Exactly solvable pieces for the SU(4) Heisenberg model on the bilayer kagome lattice, J = (1/4, 1)

SU(4) spins, each with four colours, sit on the infinite bilayer kagome lattice. Its 2D cell has six sites (A1 to A6), and A2(0,1) is A2 shifted by (0,1) cells. Each cell's 15 bonds form two symmetry classes:
class 1, J₁ = 1/4: A1–A2, A1–A2(0,1), A1–A3, A1–A3(−1,1), A2–A3, A2–A3(−1,0), A4–A5, A4–A5(−1,1), A4–A6, A4–A6(0,1), A5–A6, A5–A6(1,0) (in a layer, making separate nets)
class 2, J₂ = 1: A1–A4, A2–A6, A3–A5 (rungs, making dimers)
H = Σ J Pᵢⱼ counts each bond once, and Pᵢⱼ swaps two sites' colours. Bound the ground-state energy per site, e.

Decimal bounds are rounded outwards (lower ones down, upper ones up). Gaps and percentages come from the printed numbers.

Let pₖ be the mean of ⟨P⟩ over class k. The classes have 2 and 1/2 bonds per site, so e = (1/2)p₁ + (1/2)p₂. An operator inequality on a small piece, averaged over its symmetry copies, constrains p₁ and p₂ in any state. Minimizing e under such constraints gives a lower bound. A piece's sites are numbered as listed. The sum C of all swaps within a set equals Σ (column − row) over the boxes of its Young diagram, which has at most four rows, and subsets' diagrams combine by the Littlewood–Richardson rule. Diagrams are given by row lengths, in the order of the C terms.

Single bonds allow −1 ≤ p₁, p₂ ≤ 1, so e ≥ −1, with the optimum p = (−1, −1).

Stars.
(a) On the five-arm star {A1, A2, A3, A4, A2(0,1), A3(−1,1)}, P₁₂+P₁₃+P₁₄+P₁₅+P₁₆ = C(1…6) − C(2…6) has minimum −3, at [2,2,1,1] [2,2,1] (C = −5, −2) and [3,1³] [3,1,1] (C = −3, 0), and next −2, for example at [3,2,1] [3,2] (C = 0, 2). Its bonds 1–2, 1–3, 1–5, 1–6 (class 1) and 1–4 (class 2) give 4p₁ + p₂ ≥ −3, which the last optimum's −5 violates.
By p₂ ≥ −1 and (a), e = (3/8)p₂ + (1/8)(4p₁ + p₂) ≥ −3/8 − 3/8 = −3/4, now at p = (−1/2, −1).

Simplices gain nothing, as p = (−1/2, −1) still satisfies the one inequality kept for these pieces: 3p₁ ≥ −3, from equal weights on the triangle {A1, A2, A3}.

Complete multipartite pieces gain nothing, as p = (−1/2, −1) still satisfies the one inequality kept for these pieces: 2p₁ + 2p₂ ≥ −4, from equal weights on the square {A1, A5, A3, A4} (opposite corners first).

Pieces with weighted inner bonds gain nothing, as p = (−1/2, −1) still satisfies all 6 inequalities kept for these pieces, which aren't listed here.

Trial states give upper bounds.
A group of n sites, antisymmetrized in n colours, has P = −1 inside. Between groups of n and m sites with s colours in common, ⟨P⟩ = s/(nm).
Colour {A1, A4} with 1,2, {A2, A6} with 1,2 and {A3, A5} with 3,4, and repeat in every cell. Then p₁ = (8 × 0 + 4 × 1/2)/12 = 1/6 and p₂ = −1, so e ≤ −5/12 < −0.4166.
Colour {A1, A3, A4, A5} with 1,2,3,4, {A2, A6, A1(0,−1), A4(0,−1)} with 1,2,3,4 and {A2(0,1), A3(0,1), A5(0,1), A6(0,1)} with 1,2,3,4, and repeat by (1,0) and (1,−2). Then p₁ = (6 × (−1) + 18 × 1/4)/24 = −1/16 and p₂ = −1, so e ≤ −17/32 = −0.53125.
Random colours have e = 1/4, and the second state gains 25/32 on that.

Each row keeps the pieces above it, except in the last column. Gaps run from the exact fractions above to the −17/32 of the second state, relative to that gain.
pieces added | inequalities kept for these pieces (the strongest for each left side) | e ≥ | gap | e ≥ from these and single bonds
single bonds | 4 | −1.0000 | 60% | −1.0000
stars | 5 | −0.7500 | 28% | −0.7500
simplices | 1 | −0.7500 | 28% | −1.0000
complete multipartite pieces | 1 | −0.7500 | 28% | −1.0000
pieces with weighted inner bonds | 6 | −0.7500 | 28% | −1.0000
Of the inequalities kept in all rows together, ten aren't printed above, as no bound in the table needs them.

So −0.7500 ≤ e ≤ −0.5312. The second state leaves slack 0 in p₂ ≥ −1 and 7/4 in (a). Multiplied by 3/8 and 1/8, that is 0% and 100% of the gap of 7/32. With e ≤ −17/32, single bonds and the lettered inequalities force −0.646 ≤ p₁ ≤ −0.062; p₂ ≤ −0.416. Separable pairs have p₁ ≥ 0 and p₂ ≥ 0, so there are entangled bonds in classes 1 and 2.

Varying J₁ alone also uses:
  4p₁ ≥ −3, from equal weights on the four-arm star {A1, A2, A3, A2(0,1), A3(−1,1)}
The bound is then a broken line:
J₁ | optimal p | e ≥
0 to 1 | (−1/2, −1) | −1/2 − J₁
1 to 2 | (−3/4, 0) | −(3/2)J₁